Three proposed lower bounds for three attracting masses, 1, 2 and 2

In the 3D continuum (ħ = 1), three particles with masses 1, 2 and 2 have
H = p₁²/2 + p₂²/4 + p₃²/4 − 5/r₁₂ − 1/r₁₃ − 3/r₂₃.
E is the bottom of the spectrum at zero total momentum, with no exchange symmetry imposed.
Test these claims.
(a) E is concave in the inverse masses and couplings, so they may be replaced by their means, 2/3 and 3. Hall and Post's bound then gives E ≥ −(9/8)·3²/(2/3).
(b) Pair 12 has at least −25/3, and particle 3, with reduced mass 1.2, is bound best when the pair is one point, so E ≥ −25/3 − 1.2·4²/2.
(c) The local energy of exp(−5r₁₂/3 − r₁₃/3 − 3r₂₃/2) is at least its value for a large triangle, where the 1/r terms vanish and no cosine exceeds 1: E ≥ (−25/3 − 1/3 − 9/2 − 20/9 − 5 − 1)/4.

Final and intermediate bounds are rounded outwards (lower ones down, upper ones up) unless marked otherwise, with their coefficients rounded in the safe direction. Gaps come from the printed bounds.

1. A trial state. Any state's mean energy bounds E from above. Put r₁₂ = x + y, r₁₃ = x + z, r₂₃ = y + z, with volume r₁₂r₁₃r₂₃ dx dy dz. For the weight exp(−αx − βy − γz), let Π = αβγ. In units of 1/Π³, the overlap (the integral of 1) is 2(α + β + γ)(αβ + αγ + βγ) − 4Π, and the integral of 1/r₁₂ is 2α²β² + (α + β + γ)Π. By parts, ψ = e^(−F) has ⟨p²⟩ = ⟨∇²F⟩/2. Take ψ = exp(−3r₁₂/2 − r₁₃/2 − 3r₂₃/2).
ψ² has (α, β, γ) = (4, 6, 4), Π = 96 and overlap 2·14·64 − 4·96 = 1408. 1/r₁₂ gives 2·24² + 1344 = 2496, 1/r₁₃ gives 2·16² + 1344 = 1856 and 1/r₂₃ gives 2·24² + 1344 = 2496.
Then p₁² gives (3/2)·2496 + (1/2)·1856 = 4672, p₂² gives (3/2)·2496 + (3/2)·2496 = 7488 and p₃² gives (1/2)·1856 + (3/2)·2496 = 4672. The kinetic energy is (1/2)·4672 + (1/4)·7488 + (1/4)·4672 = 5376 and the net attraction is 5·2496 + 1856 + 3·2496 = 21824.
Multiplying the exponents by λ gives ⟨H⟩ ≤ 3.8182λ² − 15.5λ. At λ ≈ 2.030, E ≤ −15.5²/(4·3.8182) ≤ −15.73.

2. A bound that holds. Each of these momenta is conjugate to its pair's separation, and is squared using p₁ + p₂ + p₃ = 0:
k₁₂ = 3p₁/4 − p₂/4, k₁₂² = 3p₁²/4 + p₂²/4 − 3p₃²/16
k₁₃ = p₁/2 − p₃/2, k₁₃² = p₁²/2 − p₂²/4 + p₃²/2
k₂₃ = 0.3p₂ − 0.7p₃, k₂₃² = −0.21p₁² + 0.3p₂² + 0.7p₃²
The kinetic energy is at least 0.67k₁₂² + 0.169k₁₃² + 0.415k₂₃², term by term:
p₁²: (3/4)·0.67 + (1/2)·0.169 − 0.21·0.415 ≤ 1/2
p₂²: (1/4)·0.67 − (1/4)·0.169 + 0.3·0.415 ≤ 1/4
p₃²: −(3/16)·0.67 + (1/2)·0.169 + 0.7·0.415 ≤ 1/4
As ak² − g/r ≥ −g²/(4a), E ≥ −(25/0.67 + 1/0.169 + 9/0.415)/4 ≥ −16.23.

3. The claims.
(a) comes to −15.19 (rounded down), and is false: the trial state lies at least 0.54 below it. Concavity runs the other way: the symmetric system is the mean of the six relabellings of this one, so its energy is at least E.
(b) comes to −17.94 (rounded down), and is sound. In Jacobi coordinates the kinetic energy has no cross term, and at fixed r₁₂ the outer part can be shared as 1 : 3 between two atoms.
(c) comes to −5.35 (rounded down), and is false: the trial state lies at least 10.38 below it. Those exponents are half the cusp values, so −5/(2r₁₂) − 1/(2r₁₃) − 3/(2r₂₃) is left over and the local energy has no lower bound.

Result: −16.23 ≤ E ≤ −15.73. Relative to the trial state's total binding, 15.73, the gaps are 3.2% (shared kinetic energy) and 14.0% (claim (b)).